Proving the ground-state spin of a six-site cluster with eight bonds as the repulsion varies

The six sites have one orbital each, and the eight bonds are 1–2–3–4–5, 1–4, 1–5, 1–6 and 3–6. The Hamiltonian is H = −t Σ hᵢⱼ + U Σ nᵢ↑nᵢ↓, where hᵢⱼ = Σσ (c†ᵢσ cⱼσ + h.c.) hops along a bond. Here t = 1, so energies are in units of t.

E(S) is the finite model's lowest energy with five electrons and total spin S. Which spin is lowest at each point of 12 ≤ U ≤ 24?

Lower bounds are rounded down, intervals where the spin is proved are rounded inwards, and those that contain a crossing outwards. Percentages come from the printed intervals.

The one-electron levels are −2.796, −0.853, 0 (twice), 1.195 and 2.454, so five free electrons leave an open shell, with one in the two orbitals at 0. Values on a grid prove nothing in between, but each E is a minimum of functions linear in U, and so is concave. It therefore lies above the chord through any two lower bounds, between their points, and below the straight line ⟨H(U)⟩ of any one trial state, whose slope is that state's number of doubly occupied sites. The lower bounds below come from verified Cholesky factorizations (the numbers of multiplets are 210 for S = 1/2 and 84 for S = 3/2; 0.2 s in all), and the lines from the lowest state at each point, rounded upwards.

U | E(1/2) ≥ | line above E(1/2) | E(3/2) ≥ | line above E(3/2) | other spins ≥
12 | −3.5715 | −4.5305 + 0.08U | −3.4769 | −4.1899 + 0.0595U | −2.4542
16 | −3.3220 | −4.0981 + 0.0486U | −3.2954 | −3.848 + 0.0346U | −2.4542
18 | −3.2422 | −3.838 + 0.0332U | −3.2338 | −3.7284 + 0.0275U | −2.4542
20 | −3.1821 | −3.7265 + 0.0273U | −3.1842 | −3.6312 + 0.0224U | −2.4542
24 | −3.0904 | −3.5538 + 0.0194U | −3.1096 | −3.4832 + 0.0156U | −2.4542

The lines above E(3/2) from U = 20 and 24 meet at U ≈ 21.765, at a height of −3.1437. The nearest rival chord, under E(1/2), is at −3.1416 there and clears both ends too, so S = 3/2 on that whole interval. Between U = 18 and 20, the chord under E(3/2) minus the line −3.838 + 0.0332U above E(1/2) goes from 0.0066 to −0.0102, which gives S = 1/2 from 18 up to 18.78. Between U = 20 and 18, the chord under E(1/2) minus the line −3.6312 + 0.0224U above E(3/2) goes from 0.0011 to −0.0142, which gives S = 3/2 from 20 down to 19.86. The points were chosen one at a time, each near the middle of a long stretch that was still open. Using every interval's chords and the lines from its two ends, they decide this much:

point added | proved | share of the range left open
12 and 24 | S = 1/2 on (12, 13.89); S = 3/2 on (23.25, 24) | 78%
20 | S = 1/2 on (12, 14.15); S = 3/2 on (19.96, 24) | 48%
16 | S = 1/2 on (12, 17.2); S = 3/2 on (19.92, 24) | 23%
18 | S = 1/2 on (12, 18.78); S = 3/2 on (19.86, 24) | 9.0%

The doublet and the quartet cross somewhere in 18.78 ≤ U ≤ 19.86. At U = 20 their lines' slopes are 0.0273 and 0.0224, so raising U favours the quartet.